Three electrons in a double well, in one dimension

Three electrons (ħ = m = 1) move in the continuum on the whole line, in the potential v(x) = −6 exp(−(x + 1)²) − 6 exp(−(x − 1)²). They have the softened Coulomb repulsion w(r) = 2/√(r² + 1). E is the lowest doublet, and E′ the lowest quartet.

Bounds, including those on v, orbital energies and Onsager's cost, are rounded outwards (lower ones down, upper ones up). Gaps and the percentage recovered come from the printed numbers.

Cutting the line at ±6 with Neumann conditions can only lower E, and v ≥ −0.001 outside. With one, two or three electrons out there, their repulsion dropped and the rest bounded as below, the energy is at least −8.793 − 0.001 = −8.794, −5.064 − 2 × 0.001 = −5.066 or −3 × 0.001 = −0.003. So a lower bound for |x| < 6 holds on the whole line, up to −8.794.

Inside the cuts, orbitals 1 to 5 have energies of at least −5.064, −4.503, −2.710, −1.385, −0.228. Dropping w gives E ≥ −2 × 5.064 − 4.503 = −14.631.

Onsager: w is positive definite, so the three electrons with countercharges 1.4 and 1.4 at −1 and 1 have energy ≥ 0, self-terms included. In place of their repulsion, v gains 1.4w(|x + 1|) + 1.4w(|x − 1|), at a cost of ½(3 + 1.4² + 1.4²)w(0) + 1.96w(2) ≤ 8.674. The new levels inside the cuts give E ≥ −2 × 1.114 − 0.645 − 8.674 = −11.547, recovering 82% of w's effect (about 3.78).

A preliminary trial state gives E ≤ −10.84. Bazley's inequality w ≥ P[P(w + c)⁻¹P]⁻¹P − c holds for any projection P and shift c > 0. If P keeps the orbital products with energy under the cutoff −10.84 + 3c, all others stay at or above −10.84, and a finite matrix gives the bound. Projected singly, the pairs in the orbitals (1,1,2), even or odd under exchange, would trade means for harmonic means:
pair | number | ⟨w⟩ | 1/⟨1/(w + 0.3)⟩ − 0.3
(1,1) even | 1 | 1.464 | 1.358
(1,2) odd | 1.5 | 1.381 − 0.336 ≈ 1.045 | 0.991
(1,2) even | 0.5 | 1.381 + 0.336 ≈ 1.717 | 1.669
First order is about −14.631 + 1.464 + 1.5 × 1.045 + 0.5 × 1.717 ≈ −10.741. The cutoff −9.94 keeps 14 doublets and gives −10.865. The best trial state's main configurations in the first eight orbitals have these uncertified weights.
orbitals | energy | in that matrix's lowest state | in the best trial state
(1,1,2) | −2 × 5.064 − 4.503 = −14.631 | 0.9627 | 0.9609
(1,2,3) | −5.064 − 4.503 − 2.710 = −12.277 | 0.0306 | 0.0305
(1,1,4) | −2 × 5.064 − 1.385 = −11.513 | 0.0067 | 0.0074
(2,3,3) | −4.503 − 2 × 2.710 = −9.923 | left out | 0.0004
(1,2,5) | −5.064 − 4.503 − 0.228 = −9.795 | left out | 0.0003
all others | – | under 0.0005 | 0.0005

Rayleigh–Ritz with walls at ±6 gives upper bounds, and gaps are relative to w's effect, 3.78.
c | cutoff | Neumann states | lower | upper | gap | time
0.3 | −9.94 | 14 | −10.865 | −10.843 | 0.58% | 40 ms
1 | −7.84 | 42 | −10.8517 | −10.8478 | 0.10% | 50 ms
2 | −4.84 | 125 | −10.84961 | −10.84895 | 0.017% | 60 ms
3 | −1.84 | 301 | −10.84926 | −10.84907 | 0.0050% | 0.12 s
5 | 4.16 | 945 | −10.849139 | −10.849114 | 0.00066% | 0.57 s
With fewer states, Neumann cuts at ±2 give −11.300 inside and −11.222 outside, and walls there give −10.429. Neumann cuts at ±3 give −10.853 inside and −8.904 outside, and walls there give −10.845. Altogether −10.849139 ≤ E ≤ −10.849114.

The same method encloses the other state.
state | bound without w (inside the cuts) | main orbitals and weight | lower | upper | minus E
lowest quartet | −12.277 | (1,2,3), 97% | −8.922254 | −8.922238 | [1.926860, 1.926901]

Other repulsions give:
w | E | E′ − E
0.2/√(r² + 1) | [−14.24289, −14.24288] | [2.30866, 2.30868]
0.5/√(r² + 1) | [−13.66536, −13.66535] | [2.24145, 2.24149]
1/√(r² + 1) | [−12.71385, −12.71372] | [2.13304, 2.13321]
3/√(r² + 1) | [−9.03218, −9.03202] | [0.96202, 1.73218]